Weighted clusters for the spin-1/2 Heisenberg model in a field on the bond-decorated Union Jack lattice, J = (1, 1, 1), h = 1.5

Spins 1/2 sit on the infinite Union Jack lattice with an extra site on every bond. Its 2D cell has eight sites (A, B, C1, C2, D1 to D4), and C1(−1,0) is C1 shifted by (−1,0) cells. Each cell's twelve bonds form three symmetry classes:
class 1, J₁ = 1: A–C1, A–C1(−1,0), A–C2, A–C2(0,1) (making a connected net)
class 2, J₂ = 1: A–D1, A–D2, A–D3, A–D4(−1,−1) (making four-arm stars)
class 3, J₃ = 1: B–D1, B–D2(0,1), B–D3(1,0), B–D4 (making four-arm stars)
H = Σ J Sᵢ·Sⱼ − h Σ Sᶻᵢ counts each bond once, with h = 1.5 and ħ = 1. Bound the ground-state energy per site, e.

Bounds are rounded outwards (lower ones down, upper ones up), and the levels in the term-by-term sum down. Unless stated otherwise, gaps and percentages come from the printed numbers.

Let c₁, c₂, c₃ be the means of ⟨S·S⟩ over each class and m(A), m(B), m(C), m(D) those of ⟨Sᶻ⟩ over each letter's sites. Then e = 0.5 c₁ + 0.5 c₂ + 0.5 c₃ − 0.1875 m(A) − 0.1875 m(B) − 0.375 m(C) − 0.75 m(D). Let each bond take the field 0.1875 |J| from an A site, 0.375 |J| from a B site, 0.75 |J| from a C site and 0.75 |J| from a D site. One bond splits by its total Sᶻ, with levels −0.25 ± √(0.5² + 0.28125²), −0.21875, 0.71875 in classes 1 and 2; −0.25 ± √(0.5² + 0.1875²), −0.3125, 0.8125 in class 3. Term by term, e ≥ −0.8237 − (1/2) × 0.7841 > −1.2158.

Any state bounds e from above. These repeat a unit along the given cell vectors, perhaps with commuting or disjoint gates on top, so that interval arithmetic can evaluate them on the infinite lattice.
optimized unit | repeated by | e ≤
eight unentangled spins | (1,0) (0,1) | −0.7500
eight spins with 12 commuting gates exp(−iθSᶻSᶻ), one a bond, in local axes | (1,0) (0,1) | −0.8509
one 16-site cluster | (1,1) (1,−1) | −0.8335
one 16-site cluster joined by three 4-site gates | (1,1) (1,−1) | −0.8590

For Anderson's cluster bound, spread one cell's total couplings, 4 for c₁, 4 for c₂, 4 for c₃, −1.5 for m(A), −1.5 for m(B), −3 for m(C) and −6 for m(D), over the matching terms in a cluster, to make an operator W. Averaged over its symmetry copies, ⟨W⟩ = 8e in the ground state, so e ≥ λ/8 for its lowest eigenvalue λ. The weights can be tuned, and other terms added with weights that cancel over equivalent places, since neither changes that average. These are five of 38 clusters tried with tuned weights, each the best trade-off of bound and simplicity in its size range, except III, picked as a weaker contrast:
I, D1 with its two neighbours and four further sites: D1, A, B, C1, C2(0,1), C2, C1(−1,0)
II, D1 with its two neighbours and six further sites: D1, A, B, D4(−1,−1), D4, C1, C2(0,1), C2, C1(−1,0)
III, a class-2 bond with six of its eight neighbours and one further site: A, D1, B, D4(−1,−1), B(−1,−1), C1, C2(0,1), C2, C1(−1,0)
IV, D1 with its two neighbours and nine further sites: D1, A, B, D4(−1,−1), C1, C2(0,1), D2, D3, D2(0,1), D3(1,0), A(1,0), A(0,1)
V, D1 with its two neighbours and eleven further sites: D1, A, B, D4(−1,−1), C1, C2(0,1), D2, D3, D2(0,1), D3(1,0), C2, C1(−1,0), A(1,0), A(0,1)

The table has certified lower bounds on e, with the number of free weights in brackets. The gap is from a row's best bound to the best trial state's energy, relative to that energy's magnitude, 0.8590.
cluster | sites | bonds by class | equal weights | tuned weights | added pair terms | added three-site terms | gap | seconds
I | 7 | 4+1+1 | −0.9135 | −0.9135 (2) | −0.9135 (8) | −0.9135 (21) | 6.3% | 0.4
II | 9 | 4+2+2 | −0.9368 | −0.8958 (6) | −0.8956 (20) | −0.8953 (61) | 4.2% | 0.9
III | 9 | 4+2+2 | −0.9021 | none free | −0.9021 (2) | −0.9021 (6) | 5.0% | 0.5
IV | 12 | 4+6+3 | −0.9250 | −0.8835 (9) | −0.8811 (37) | −0.8809 (138) | 2.5% | 13
V | 14 | 6+6+3 | −0.9222 | −0.8710 (11) | −0.8674 (55) | not run | 0.98% | 22
On V, tuned weights close 81% of the gap from −0.9222 and added pair terms 5.7%.

Number the sites of V from 1 to 14. Each row's terms share its weight evenly.
for | terms | equal weight | mean in a ground state of that W | tuned weight
c₁ | 2–5, 2–6 | 4/3 | −0.265 | 2
c₁ | 2–11, 2–12 | 4/3 | −0.324 | 1.2
c₁ | 5–13, 6–14 | 4/3 | −0.509 | 0.8
c₂ | 1–2 | 2/3 | −0.252 | 1.7
c₂ | 2–4 | 2/3 | −0.312 | 0.5
c₂ | 2–7, 2–8 | 4/3 | −0.312 | 1
c₂ | 9–14, 10–13 | 4/3 | −0.361 | 0.8
c₃ | 1–3 | 4/3 | −0.424 | 2
c₃ | 3–9, 3–10 | 8/3 | −0.397 | 2
m(A) | 2 | −0.5 | −0.402 | −0.7
m(A) | 13, 14 | −1 | −0.342 | −0.8
m(B) | 3 | −1.5 | −0.188 | −1.5
m(C) | 5, 6 | −1.5 | 0.386 | −2.9
m(C) | 11, 12 | −1.5 | 0.484 | −0.1
m(D) | 1 | −1 | 0.373 | −3.5
m(D) | 4 | −1 | 0.487 | 0.1
m(D) | 7, 8 | −2 | 0.487 | 0.2
m(D) | 9, 10 | −2 | 0.349 | −2.8
Equal weights let c₁ be −0.509 on 5–13 but −0.265 on the equivalent 2–5. Tuning gives these two terms the weights 0.40 and 1.0, and both means become −0.316 in a mixture of the tuned W's lowest states. For total Sᶻ = 1, 2, 3, 4, 5, W's lowest levels are −6.8797, −6.9412, −6.9708, −6.9631, −6.9275, and no other sector goes below the least of them. With these rounded weights, interval Cholesky factorization proves W ≥ −6.9708, so e ≥ −0.8714. The table's −0.8710 comes from a separate certificate, with the weights tuned to seven decimals.

That optimum still tells apart operators that the lattice makes equivalent. Added terms equalize the sets (a), (b) and (c) in turn, each the best of up to four tried, using seven of the 44 further free weights.
set | added terms | mean just before its turn | weight
(a) | SˣSˣ + SʸSʸ on 1–13, 1–14 | −0.032 | −0.03
(a) | SˣSˣ + SʸSʸ on 2–9, 2–10 | −0.031 | 0.12
(a) | SˣSˣ + SʸSʸ on 7–13, 8–14 | −0.156 | −0.09
(b) | SˣSˣ + SʸSʸ on 1–7, 1–8 | 0.029 | −0.22
(b) | SˣSˣ + SʸSʸ on 4–7, 4–8 | 0.052 | 0.22
(c) | SˣSˣ + SʸSʸ on 1–5, 1–6 | 0.021 | −0.22
(c) | SˣSˣ + SʸSʸ on 4–11, 4–12 | 0.037 | 0.26
(c) | SˣSˣ + SʸSʸ on 5–7, 6–8 | 0.022 | −0.24
(c) | SˣSˣ + SʸSʸ on 5–10, 6–9 | 0.021 | −0.16
(c) | SˣSˣ + SʸSʸ on 7–11, 8–12 | 0.035 | 0.36
The 18 earlier weights are now 1.97, 1.19, 0.84, 1.41, 0.56, 1.03, 1, 1.74, 2.26, −0.58, −0.92, −1.5, −3.15, 0.15, −2.99, 0.19, 0.32, −3.52. With this rounding, W ≥ −6.9479, so e ≥ −0.8685, a gain of 0.0029. With unrounded weights, the three steps bring 46.6%, 24.7% and 28.7% of the gain. The table's −0.8674 comes from a separate certificate, with all 55 free weights tuned to seven decimals.

The best lower bound is the table's entry for V with added pair terms, whose certificate isn't printed. So −0.8674 ≤ e ≤ −0.8590, which is 0.1090 to 0.1174 below the unentangled state's −0.7500. Diagonalizing 16 sites with periods (1,1) (1,−1) gives an uncertified −0.8643.
uncertified mean | optimum of cluster V | best trial state | difference × coefficient in e
c₁ | −0.3107 | −0.3075 | 0.0016
c₂ | −0.2946 | −0.2937 | 0.0005
c₃ | −0.3933 | −0.3669 | 0.0132
m(A) | −0.3830 | −0.4019 | 0.0035
m(B) | −0.3359 | −0.3470 | 0.0021
m(C) | 0.4695 | 0.4749 | −0.0020
m(D) | 0.4357 | 0.4498 | −0.0106
The last column adds up to 0.0083, which differs from cluster V's gap of 0.0084 owing to rounding.

Retuning cluster IV, without added terms, at other values of h gives these bounds, beside some of its uncertified means:
h | e ≥ | m(A) | m(B) | m(C) | m(D)
0 | −0.5452 | 0.00 | 0.00 | 0.00 | 0.00
0.5 | −0.6519 | −0.33 | −0.30 | 0.39 | 0.41
1 | −0.7665 | −0.36 | −0.32 | 0.42 | 0.42
2 | −1.0025 | −0.38 | −0.32 | 0.45 | 0.43
2.5 | −1.1397 | −0.35 | 0.36 | 0.46 | 0.47
3.5 | −1.5072 | −0.38 | 0.49 | 0.47 | 0.48
Used as a trial state at another h, the original ground state has energy e + (−0.125 m(A) − 0.125 m(B) − 0.25 m(C) − 0.5 m(D))(h − 1.5), which can't be below that row's bound. Since e ≤ −0.8590, h = 2.5 gives 0.125 m(A) + 0.125 m(B) + 0.25 m(C) + 0.5 m(D) ≤ (−1.1397 + 0.8590)/(−1) ≤ 0.281 and h = 0 gives 0.125 m(A) + 0.125 m(B) + 0.25 m(C) + 0.5 m(D) ≥ (−0.5452 + 0.8590)/1.5 ≥ 0.209.